Raising a lower bound with cutting planes, one fixed square at a time: 4 electrons in 4 orbitals of BC⁻ at 3.45 Å

BC⁻, with its nuclei 3.45 Å apart along z. We keep 4 electrons in 4 localized ROHF/cc-pVDZ orbitals of the triplet, and freeze the other 8. Filled in the mean field: 1 = px(B). Half filled: 2 = py(C), 3 = pz(C). Empty: 4 = px(C).

Let a_p and b_p remove an up and a down electron from orbital p, and E_pq = a_p†a_q + b_p†b_q. Then H = Σ h_pq E_pq + ½ Σ (pq|rs) (E_pq E_rs − δ_qr E_ps) is defined by these rounded integrals, with h_pq = h_qp and (pq|rs) = (qp|rs) = (rs|pq). Any others are set to zero. That can drop small repulsion integrals, apart from their mean field, which we add to h. With that and the rounding, this H is only a model of the active space. Energies are in millihartree.
h11 = −646, h22 = −1073, h33 = −1086, h44 = −1045, h14 = −123
(11|11) = 337, (11|22) = 173, (11|33) = 181, (11|44) = 199, (22|22) = 567, (22|33) = 511, (22|44) = 494, (33|33) = 570, (33|44) = 496, (44|44) = 535
(12|12) = 2, (13|13) = 3, (14|14) = 50, (23|23) = 29, (24|24) = 27, (34|34) = 27
(11|14) = −55, (22|14) = 94, (33|14) = 92, (44|14) = 96
(12|24) = 7, (13|34) = 8

E₀ is the lowest energy of this finite-basis H for 4 electrons with total spin 1. ⟨H⟩ is linear in the moments γ_pq = ⟨E_pq⟩ and Γ(pq|rs) = ⟨E_pq E_rs⟩ − δ_qr γ_ps, the spin-free one- and two-electron reduced density matrices (RDMs). As H is real, we can take the state to be real, with γ_pq = γ_qp and Γ(pq|rs) = Γ(rs|pq) = Γ(qp|sr). Minimizing ⟨H⟩ over all values of the moments that meet a chosen set of necessary conditions is a semidefinite program, and gives a lower bound (the variational 2-RDM method, or bootstrap).

Our operators are the excitations E_pq, the triplet excitations M_pq = √6 b_p†a_q, the singlet pairs S_pq = b_q a_p + b_p a_q, the triplet pairs T_pq = √6 a_q a_p, the hole pairs S† and T†, and c_p = √2 a_p and c†. The square roots only clear fractions. Averaging a state over all directions of its spin leaves γ and Γ unchanged, so we always do so, for trial states too. Then γ and Γ determine the averages of our operators' products, through ⟨a_p†a_q⟩ = γ_pq/2, ⟨a_p†b_r†b_s a_q⟩ = [2Γ(pq|rs) + Γ(ps|rq)]/6 and ⟨a_p†a_r†a_s a_q⟩ = [Γ(pq|rs) − Γ(ps|rq)]/6, and the same with a and b exchanged.

The N-representability conditions that we impose are:
- Sum rules, two for the number of electrons and one for the total spin: Σ γ_pp = 4, Σ_r Γ(pq|rr) = 3γ_pq and Σ Γ(pq|qp) = −4.
- The square O†O has ⟨O†O⟩ ≥ 0 for every real combination O of the operators in a chosen basis, so that their moment matrix ⟨A†B⟩ is positive semidefinite. It has a block for each type of operator, and the constant 1 counts as type E. Complete blocks give the P (S, T), Q (S†, T†) and G (E, M) conditions.

For a cubic operator O, the three-body terms cancel in the anticommutator {O†, O} = O†O + OO†, which we take as its square. So ⟨{O†, O}⟩ ≥ 0 is one more condition on the same moments (Erdahl). Cubic operators in the basis get blocks of their own, with entries ⟨{A†, B}⟩. The blocks Ec and Ma hold the products E_pq c_r (spin 1/2) and M_pq a_r (spin 3/2), and if complete they give the T2 condition. Sc and Ta hold S_pq c_r (spin 1/2) and T_pq a_r (spin 3/2), and give T1. Not all are independent, as S_pq c_r + S_qr c_p + S_rp c_q = 0.

This H is small enough to diagonalize, so we do that first. To make a trial state, we take the main kets of the exact lowest state, and optimize and round their amplitudes. This trial state, which we don't normalize, gives an upper bound. In its kets, pq creates the singlet pair a_p†b_q† + a_q†b_p†, pp creates a_p†b_p†, and a lone p creates a_p†.
ψ = 100|11 2 3⟩ + 58|14 2 3⟩ − 25|44 2 3⟩ + 24|24 1 3⟩ − 24|34 1 2⟩
Its energy is U ≈ −1948.461, and its correlation energy, counted from its first ket, is 19.5. The orbitals hold 1.62, 1.00, 1.00 and 0.38 electrons. By the gap we mean U minus the lower bound, and by a gain or loss a rise or fall of the lower bound. We also use E₀ to judge our progress and decide when to stop.

We start with every linear and quadratic operator in the basis. The bound is then −1949.891.

Instead of enlarging the basis, we now add cutting planes: single conditions ⟨{O†, O}⟩ ≥ 0, in which O has up to 5 terms with fixed coefficients. The most violated cut on a few operators is the lowest eigenvector of their moment matrix at the minimizer. We also try 1 − θ times that matrix plus θ times the trial state's, which favours an O that nearly annihilates ψ. The eigenvectors are scaled and rounded to integers.

If the square averages to −v at the minimizer and to s in ψ, then moving the minimizer a fraction v/(v + s) of the way to ψ satisfies the cut. So its gain has the ceiling gap × v/(v + s). At each step we search the cubic operators for small sets that give a violated cut, and shortlist up to ten by cheap estimates that use ψ. We make their cuts for θ = 0, 0.5, 0.8 and 0.95, and discard any that the minimizer satisfies. We try the rest by solving again, and keep the best. Those that we show or work through are picked afterwards: the winner, and a random sample that favours cuts from the same set. Choices are made before rounding, and ties or very near ties are broken arbitrarily. Gains, losses and computed bounds follow from the rounded gaps, so a very small gain or loss shows as zero. Moments, matrix entries, weights and other diagnostics are each rounded from unrounded values, so they can disagree in the last digits, or show as zero when small. Numbers are computed in floating point unless they are called proved. Proved bounds are rounded outwards, and the windows between them come from the printed numbers, as do percentages. By the minimizer we mean the optimal moments, taken near their analytic centre if they aren't unique.

The dual solution is a certificate: it writes ⟨H⟩ as the bound plus nonnegative terms, such as weighted squares. A term's slack is its value in ψ, so the slacks add up to the gap and show where the bound, or ψ, falls short. In a tight certificate, an operator's square can therefore have a large weight only if the operator nearly annihilates ψ. A certificate's split into squares isn't unique, so squares that we quote in different places can come from different splits.

Step 1. The gap is 1.430. We try 17 cuts, and show 6.
Slack in each block or other part of the certificate, leaving out any that rounds to zero: E 0.22, M 0.55, S 0.55, S† 0.11.
Terms with most slack, taking at most one from each block: the square of M14 − 0.38 M41 − 0.26 M11 − 0.15 M33 + … with weight 3.6 has 0.56; the square of S24 + 0.13 S12 with weight 22 has 0.28.
The minimizer has Γ(14|41) = 0.15 (0.00 in ψ; coefficient 50 in ⟨H⟩, counting every term with this moment) and Γ(24|42) = −0.365 (−0.331 in ψ; coefficient 27 in ⟨H⟩). For A = S24c1, B = S12c4 and C = S11c2,
⟨{A†, A}⟩ = 4 − 2γ11 − 2γ22 − 2γ44 + Γ(11|22) + Γ(11|44) + 2Γ(22|44) + 2Γ(24|42) = −0.0774
⟨{A†, B}⟩ = −2 + γ11 + γ22 + γ44 − Γ(11|22) − Γ(12|21) + Γ(14|41) − Γ(22|44) − Γ(24|42) = 0.097, ⟨{B†, B}⟩ = 4 − 2γ11 − 2γ22 − 2γ44 + 2Γ(11|22) + Γ(11|44) + 2Γ(12|21) + Γ(22|44) = 0.72
⟨{A†, C}⟩ = 2γ14 − 2Γ(11|14) − 2Γ(12|24) − 2Γ(14|22) = −0.032, ⟨{B†, C}⟩ = 2γ14 − 2Γ(11|14) + 2Γ(12|24) = −1.34, ⟨{C†, C}⟩ = 8 − 8γ11 − 4γ22 + 4Γ(11|11) + 4Γ(11|22) = 2.92
In ψ, these entries are 0.02572; −0.1506, 0.882; 0.23, −1.345, 2.79.
θ | O | ⟨{O†, O}⟩ | in ψ | ceiling | gain
0 | 5A − 2B − C | −3.1 | 2.3 | 0.82 | 0.282
0.5 | 8A − C − B | −5.0 | 1.4 | 1.12 | 0.529
0.8 | 8A + B | −2.7 | 0.12 | 1.37 | 0.562
0.95 | 6A + B | −0.90 | 0.001 | 1.43 | 0.329
0 | 3 E24c1 − 2 E21c4 + E21c1 − E24c4 | −1.9 | 0.86 | 0.98 | 0.342
0.5 | 3 S12c4 − 3 S24c1 + S11c2 − S44c2 | −2.7 | 0.19 | 1.34 | 0.351
We keep the square of 8 S24c1 + S12c4.

Step 2. The gap is 0.868. We try 25 cuts, and show 7.
Terms with most slack: the square of S34 + 0.12 S13 with weight 15 has 0.24; the square of E34 + 0.15 E13 + 0.12 E31 + 0.12 E43 with weight 11 has 0.18.
The minimizer has Γ(14|41) = 0.15 (0.00 in ψ; coefficient 50 in ⟨H⟩) and Γ(34|43) = −0.37 (−0.33 in ψ; coefficient 27 in ⟨H⟩). For A = S34c1, B = S13c4 and C = S11c3,
⟨{A†, A}⟩ = 4 − 2γ11 − 2γ33 − 2γ44 + Γ(11|33) + Γ(11|44) + 2Γ(33|44) + 2Γ(34|43) = −0.0844
⟨{A†, B}⟩ = −2 + γ11 + γ33 + γ44 − Γ(11|33) − Γ(13|31) + Γ(14|41) − Γ(33|44) − Γ(34|43) = 0.128, ⟨{B†, B}⟩ = 4 − 2γ11 − 2γ33 − 2γ44 + 2Γ(11|33) + Γ(11|44) + 2Γ(13|31) + Γ(33|44) = 0.68
⟨{A†, C}⟩ = 2γ14 − 2Γ(11|14) − 2Γ(13|34) − 2Γ(14|33) = −0.07, ⟨{B†, C}⟩ = 2γ14 − 2Γ(11|14) + 2Γ(13|34) = −1.31, ⟨{C†, C}⟩ = 8 − 8γ11 − 4γ33 + 4Γ(11|11) + 4Γ(11|33) = 2.92
In ψ, these entries are 0.0257; −0.1506, 0.882; 0.23, −1.35, 2.79.
θ | O | ⟨{O†, O}⟩ | in ψ | ceiling | gain
0 | 5A − 2B − C | −3.6 | 2.3 | 0.53 | 0.236
0.5 | 9A − C − B | −6.9 | 1.6 | 0.70 | 0.428
0.8 | 8A + B | −2.7 | 0.12 | 0.83 | 0.547
0.95 | 13A + 2B | −4.9 | 0.04 | 0.86 | 0.384
0.8 | 6 E34c1 − 4 E31c4 + 3 E31c1 − 3 E34c4 | −7.0 | 0.18 | 0.85 | 0.460
0.5 | S13c4 + S14c3 | −0.084 | 0.026 | 0.66 | 0.370
0.5 | S34c1 | −0.084 | 0.026 | 0.66 | 0.370
We keep the square of 8 S34c1 + S13c4.

Step 3. The gap is 0.321. We try 19 cuts, and show 8.
The minimizer has Γ(12|21) = −0.59 (−0.52 in ψ; coefficient 2 in ⟨H⟩) and Γ(14|41) = 0.11 (0.00 in ψ; coefficient 50 in ⟨H⟩). For A = S12c4, B = S24c1, C = S11c2 and D = S44c2,
⟨{A†, A}⟩ = 4 − 2γ11 − 2γ22 − 2γ44 + 2Γ(11|22) + Γ(11|44) + 2Γ(12|21) + Γ(22|44) = 0.720
⟨{A†, B}⟩ = −2 + γ11 + γ22 + γ44 − Γ(11|22) − Γ(12|21) + Γ(14|41) − Γ(22|44) − Γ(24|42) = 0.045, ⟨{B†, B}⟩ = 4 − 2γ11 − 2γ22 − 2γ44 + Γ(11|22) + Γ(11|44) + 2Γ(22|44) + 2Γ(24|42) = −0.0225
⟨{A†, C}⟩ = 2γ14 − 2Γ(11|14) + 2Γ(12|24) = −1.32, ⟨{B†, C}⟩ = 2γ14 − 2Γ(11|14) − 2Γ(12|24) − 2Γ(14|22) = 0.013, ⟨{C†, C}⟩ = 8 − 8γ11 − 4γ22 + 4Γ(11|11) + 4Γ(11|22) = 2.87
⟨{A†, D}⟩ = 2γ14 − 2Γ(12|24) − 2Γ(14|22) − 2Γ(14|44) = 1.32, ⟨{B†, D}⟩ = 2γ14 + 2Γ(12|24) − 2Γ(14|44) = −0.013, ⟨{C†, D}⟩ = 4Γ(14|14) = −1.47, ⟨{D†, D}⟩ = 8 − 4γ22 − 8γ44 + 4Γ(22|44) + 4Γ(44|44) = 2.87
In ψ, these entries are 0.8824; −0.1506, 0.026; −1.345, 0.23, 2.789; 1.345, −0.23, −1.312, 2.79.
θ | O | ⟨{O†, O}⟩ | in ψ | ceiling | gain
0 | 7A − 5B + 2C − 2D | −8.2 | 2.7 | 0.241 | 0.039
0.5 | 3A − 2B + C − D | −1.4 | 0.08 | 0.30 | 0.073
0.8 | 6A − 3B + 2C − 2D | −4.9 | 0.15 | 0.31 | 0.079
0.95 | 14A − 7B + 5C − 5D | −23 | <0.1 | 0.32 | 0.114
0.5 | 3 E21c4 − 2 E21c1 − 2 E24c1 + 2 E24c4 | −1.4 | 0.08 | 0.30 | 0.073
0.95 | 14 E21c4 − 9 E21c1 + 9 E24c4 | −16 | 0.1 | 0.32 | 0.092
0.8 | 11 E31c4 − 7 E31c1 + 7 E34c4 | −8.5 | 0.10 | 0.32 | 0.056
0 | 7 S12c4 + 2 S11c2 − 2 S44c2 | −3.9 | 0.72 | 0.271 | 0.052
We keep the square of 14 S12c4 − 7 S24c1 + 5 S11c2 − 5 S44c2. To see why S12c4 and S11c2 go together, note that S12c4|14 2 3⟩ = −0.5 S11c2|11 2 3⟩ and S12c4|24 1 3⟩ = −0.5 S11c2|11 2 3⟩. In ψ, |14 2 3⟩, |24 1 3⟩ and |11 2 3⟩ have amplitudes 58, 24 and 100, so they cancel in S12c4 + 0.41 S11c2. Its square averages to 0.25 in ψ, against 0.88 for S12c4 alone.

Step 4. The gap is 0.207. We try 17 cuts, and show 7.
Terms with most slack: the square of S13† + 0.83 S34† with weight 6.6 has 0.08; the square of E13 + 0.83 E43 with weight 3.1 has 0.037; the square of S24 + 0.23 S12 with weight 3.8 has 0.029.
The minimizer has Γ(12|21) = −0.47 (−0.52 in ψ; coefficient 2 in ⟨H⟩) and γ44 = 0.389 (0.385 in ψ). For A = S14c2 and B = S12c4,
⟨{A†, A}⟩ = 4 − 2γ11 − 2γ22 − 2γ44 + Γ(11|22) + 2Γ(11|44) + 2Γ(14|41) + Γ(22|44) = 0.6088
⟨{A†, B}⟩ = −2 + γ11 + γ22 + γ44 − Γ(11|22) − Γ(11|44) − Γ(12|21) − Γ(14|41) + Γ(24|42) = −0.7721, ⟨{B†, B}⟩ = 4 − 2γ11 − 2γ22 − 2γ44 + 2Γ(11|22) + Γ(11|44) + 2Γ(12|21) + Γ(22|44) = 0.9697
In ψ, these entries are 0.60678; −0.73171, 0.88236.
θ | O | ⟨{O†, O}⟩ | in ψ | ceiling | gain
0 | 5A + 4B | −0.15 | 0.019 | 0.184 | 0.045
0.8 | 11A + 9B | −0.67 | 0.013 | 0.203 | 0.054
0.95 | 17A + 14B | −1.5 | 0.01 | 0.206 | 0.057
0.95 | 40 S13c4 + 13 S11c3 − 13 S44c3 | −44 | 0.1 | 0.207 | 0.038
0 | 19 S34c1 − S11c3 + S44c3 | −1.5 | 0.03 | 0.203 | 0.039
0.8 | 11 S24c1 + 2 S12c4 | −0.67 | 0.013 | 0.203 | 0.054
0.8 | 9 S24c1 − 2 S14c2 | −0.67 | 0.013 | 0.203 | 0.054
We keep the square of 17 S14c2 + 14 S12c4.

Step 5. The gap is 0.150. We try 23 cuts, and show 8.
The minimizer has Γ(13|31) = −0.542 (−0.518 in ψ; coefficient 3 in ⟨H⟩) and Γ(11|14) = 0.457 (0.446 in ψ; coefficient −110 in ⟨H⟩). For A = S13c4, B = S11c3 and C = S44c3,
⟨{A†, A}⟩ = 4 − 2γ11 − 2γ33 − 2γ44 + 2Γ(11|33) + Γ(11|44) + 2Γ(13|31) + Γ(33|44) = 0.830
⟨{A†, B}⟩ = 2γ14 − 2Γ(11|14) + 2Γ(13|34) = −1.338, ⟨{B†, B}⟩ = 8 − 8γ11 − 4γ33 + 4Γ(11|11) + 4Γ(11|33) = 2.812
⟨{A†, C}⟩ = 2γ14 − 2Γ(13|34) − 2Γ(14|33) − 2Γ(14|44) = 1.338, ⟨{B†, C}⟩ = 4Γ(14|14) = −1.344, ⟨{C†, C}⟩ = 8 − 4γ33 − 8γ44 + 4Γ(33|44) + 4Γ(44|44) = 2.812
In ψ, these entries are 0.882357; −1.345056, 2.78853; 1.345056, −1.31225, 2.78853.
θ | O | ⟨{O†, O}⟩ | in ψ | ceiling | gain
0 | 3A + B − C | −0.27 | 0.002 | 0.149 | 0.046
0.8 | 25A + 8B − 8C | −20 | 0.3 | 0.148 | 0.032
0.95 | 37A + 12B − 12C | −43 | 0.2 | 0.149 | 0.038
0.8 | 4 E31c4 − 3 E31c1 − 3 E34c1 + 3 E34c4 | −0.92 | 0.003 | 0.150 | 0.064
0.8 | 9 E34c1 + E31c1 − E34c4 | −0.27 | <0.001 | 0.150 | 0.015
0.5 | 11 S13c4 − 6 S34c1 + 4 S11c3 − 4 S44c3 | −6.0 | 0.03 | 0.149 | 0.060
0.5 | 19 S34c1 − S11c3 + S44c3 | −1.4 | 0.03 | 0.147 | 0.036
0.8 | 6 S14c2 + 5 S12c4 | −0.013 | 0.0005 | 0.144 | 0.005
We keep the square of 4 E31c4 − 3 E31c1 − 3 E34c1 + 3 E34c4.

Step 6. The gap is 0.086. We try 16 cuts, and show 7.
Slack by part: E 0.060, cuts 0.026.
Terms with most slack: the square of E34 + 0.22 E31 + 0.03 E13 + 0.03 E43 with weight 7.9 has 0.060; the square of S34c1 + 0.12 S13c4 with weight 9.4 has 0.017.
The minimizer has Γ(13|31) = −0.48 (−0.52 in ψ; coefficient 3 in ⟨H⟩). For A = S14c3 and B = S13c4,
⟨{A†, A}⟩ = 4 − 2γ11 − 2γ33 − 2γ44 + Γ(11|33) + 2Γ(11|44) + 2Γ(14|41) + Γ(33|44) = 0.5997
⟨{A†, B}⟩ = −2 + γ11 + γ33 + γ44 − Γ(11|33) − Γ(11|44) − Γ(13|31) − Γ(14|41) + Γ(34|43) = −0.76031, ⟨{B†, B}⟩ = 4 − 2γ11 − 2γ33 − 2γ44 + 2Γ(11|33) + Γ(11|44) + 2Γ(13|31) + Γ(33|44) = 0.9546
In ψ, these entries are 0.60678; −0.73171, 0.88236.
θ | O | ⟨{O†, O}⟩ | in ψ | ceiling | gain
0 | 5A + 4B | −0.15 | 0.019 | 0.076 | 0.044
0.8 | 11A + 9B | −0.66 | 0.013 | 0.084 | 0.055
0.95 | 17A + 14B | −1.5 | 0.01 | 0.085 | 0.058
0.8 | 17 E34c1 + 2 E31c1 − 2 E34c4 | −1.4 | 0.02 | 0.085 | 0.013
0 | 5 E34c1 + E31c4 | −0.12 | 0.019 | 0.074 | 0.008
0.5 | 5 S34c1 + S13c4 | −0.15 | 0.019 | 0.076 | 0.044
0 | 4 S34c1 − S14c3 | −0.15 | 0.019 | 0.076 | 0.044
We keep the square of 17 S14c3 + 14 S13c4.

Step 7. The gap is 0.028. We try 12 cuts, and show 5.
Terms with most slack: the square of E33 + 0.68 E11 + 0.54 E44 − 2.25 + … with weight 33 has 0.013; the square of S24c1 + 0.12 S12c4 with weight 4.0 has 0.007.
The minimizer has Γ(33|44) = 0.391 (0.385 in ψ) and Γ(14|33) = 0.3314 (0.3346 in ψ; coefficient 184 in ⟨H⟩). For A = E43c3 and B = E13c3,
⟨{A†, A}⟩ = γ44 + Γ(33|33) − Γ(33|44) = −0.0058
⟨{A†, B}⟩ = γ14 − Γ(14|33) = 0.006, ⟨{B†, B}⟩ = γ11 − Γ(11|33) + Γ(33|33) = 0.017
In ψ, these entries are 0; 0, 0.
θ | O | ⟨{O†, O}⟩ | in ψ | ceiling | gain
0 | 3A − B | −0.071 | 0 | 0.028 | 0.011
0 | 8 S13c4 − 6 S34c1 + 3 S11c3 − 3 S44c3 | −1.8 | 0.01 | 0.028 | 0.008
0.95 | 40 S13c4 + 13 S11c3 − 13 S44c3 | −21 | 0.1 | 0.028 | 0.006
0 | 18 S34c1 − S11c3 + S44c3 | −1.0 | <0.01 | 0.028 | 0.005
0.95 | 39 S34c1 − 8 S14c3 | −0.54 | 0.001 | 0.028 | 0.001
We keep the square of 3 E43c3 − E13c3.

Step 8. The gap is 0.017. We try 2 cuts.
Terms with most slack: the square of S24c1 + 0.12 S12c4 with weight 4.0 has 0.007; the square of S13† + 0.84 S34† with weight 0.55 has 0.006.
The minimizer has Γ(13|43) = −0.0025 (0.0000 in ψ; coefficient 16 in ⟨H⟩). For A = E43c3, B = E22c1 and C = E33c1,
⟨{A†, A}⟩ = γ44 + Γ(33|33) − Γ(33|44) = 0.0006
⟨{A†, B}⟩ = 0, ⟨{B†, B}⟩ = 2γ22 + 2Γ(22|22) = 1.994
⟨{A†, C}⟩ = −2Γ(13|43) = 0.0050, ⟨{B†, C}⟩ = 2Γ(22|33) = 1.9943, ⟨{C†, C}⟩ = 2γ33 + 2Γ(33|33) = 1.996
In ψ, these entries are 0; 0, 2; 0, 2, 2.
θ | O | ⟨{O†, O}⟩ | in ψ | ceiling | gain
0 | 3A + 2B − 2C | −0.049 | 0 | 0.017 | 0.004
0.95 | 3 S22c4 − S22c1 | −0.13 | 0 | 0.017 | 0.004
We keep the square of 3 E43c3 + 2 E22c1 − 2 E33c1. Note that E33c1|11 2 3⟩ = E22c1|11 2 3⟩. So this ket of ψ is annihilated by E33c1 − E22c1. Its square averages to 0 in ψ, against 2.0 for E33c1 alone.

Step 9. The gap is 0.013. We try 20 cuts, and show 7.
The minimizer has Γ(24|42) = −0.346 (−0.331 in ψ; coefficient 27 in ⟨H⟩) and γ44 = 0.395 (0.385 in ψ). For A = S14c2 and B = S12c4,
⟨{A†, A}⟩ = 4 − 2γ11 − 2γ22 − 2γ44 + Γ(11|22) + 2Γ(11|44) + 2Γ(14|41) + Γ(22|44) = 0.604953
⟨{A†, B}⟩ = −2 + γ11 + γ22 + γ44 − Γ(11|22) − Γ(11|44) − Γ(12|21) − Γ(14|41) + Γ(24|42) = −0.7129804, ⟨{B†, B}⟩ = 4 − 2γ11 − 2γ22 − 2γ44 + 2Γ(11|22) + Γ(11|44) + 2Γ(12|21) + Γ(22|44) = 0.839527
In ψ, these entries are 0.6067843; −0.7317105, 0.8823568.
θ | O | ⟨{O†, O}⟩ | in ψ | ceiling | gain
0 | 13A + 11B | −0.093 | 0.043 | 0.009 | 0.005
0.5 | 19A + 16B | −0.19 | 0.052 | 0.010 | 0.006
0.8 | 6A + 5B | −0.012 | 0.0005 | 0.012 | 0.005
0.95 | 40A + 33B | −0.10 | 0.026 | 0.010 | 0.001
0.8 | 40 E23c1 + E24c3 | −4.3 | 0.72 | 0.011 | 0.004
0.5 | 19 S24c1 + 3 S12c4 | −0.19 | 0.052 | 0.010 | 0.006
0.5 | 18 S23c1 − S34c2 | −1.5 | 0.72 | 0.009 | 0.003
We keep the square of 19 S14c2 + 16 S12c4.

Step 10. The gap is 0.007. We try 17 cuts, and show 6.
Terms with most slack: the square of S13† + 0.9 S34† with weight 0.20 has 0.003; the square of S14c2 + 0.84 S12c4 with weight 11 has 0.002.
The minimizer has Γ(11|22) = 1.602 (1.615 in ψ) and Γ(11|33) = 1.602 (1.615 in ψ). For A = S23c1 and B = S13c2,
⟨{A†, A}⟩ = 4 − 2γ11 − 2γ22 − 2γ33 + Γ(11|22) + Γ(11|33) + 2Γ(22|33) + 2Γ(23|32) = 0
⟨{A†, B}⟩ = −2 + γ11 + γ22 + γ33 − Γ(11|33) + Γ(12|21) − Γ(13|31) − Γ(22|33) − Γ(23|32) = −0.066, ⟨{B†, B}⟩ = 4 − 2γ11 − 2γ22 − 2γ33 + Γ(11|22) + 2Γ(11|33) + 2Γ(13|31) + Γ(22|33) = 1.68
In ψ, these entries are 0; 0, 1.58.
θ | O | ⟨{O†, O}⟩ | in ψ | ceiling | gain
0 | 21A + B | −1.1 | 1.6 | 0.003 | 0.002
0.5 | 37A + B | −3.2 | 1.6 | 0.005 | 0.003
0.8 | 40 E33c2 − 39 E22c2 + 39 E32c3 + E12c1 + E42c4 | −5.1 | 0.91 | 0.006 | 0.003
0 | 6 S14c2 + 5 S12c4 | −0.0027 | 0.00052 | 0.006 | 0.001
0.5 | 24 S23c1 − 18 S23c4 + S13c2 | −3.3 | 1.6 | 0.005 | 0.003
0.8 | 34 S24c1 − 7 S14c2 | −0.11 | 0 | 0.007 | 0.000
We keep the square of 40 E33c2 − 39 E22c2 + 39 E32c3 + E12c1 + E42c4.

With 10 cuts, the bound is −1948.465 and the gap is 0.004. We stop here, because our limited search finds no candidate that gains much, though a wider one might. These are the cuts' weights in the final certificate, and what each is now worth:
step | gain when added | weight now | loss if removed now
1 | 0.562 | 0 | 0.000
2 | 0.547 | 0 | 0.000
3 | 0.114 | 0.017 | 0.133
4 | 0.057 | 0.021 | 0.010
5 | 0.064 | 0.19 | 0.139
6 | 0.058 | 0.048 | 0.068
7 | 0.011 | 0.049 | 0.000
8 | 0.004 | 0.24 | 0.007
9 | 0.006 | 0.026 | 0.005
10 | 0.003 | 0.00065 | 0.003
Putting the cuts' terms into the basis instead (21 more operators), so that the solver can choose the coefficients, leaves a gap of 0.002.

Completing every cubic block would leave a gap of 0.002.

The sum-of-squares certificate for the conditions that we chose, rounded to rational numbers and verified in exact arithmetic, proves E₀ ≥ −1948.465.

With the trial state, we have proved −1948.465 ≤ E₀ ≤ −1948.460, a window of 0.005, or 0.026% of ψ's correlation energy. Our earlier diagonalization gave E₀ ≈ −1948.462, so the lower bound is off by 0.003 and the upper by 0.002.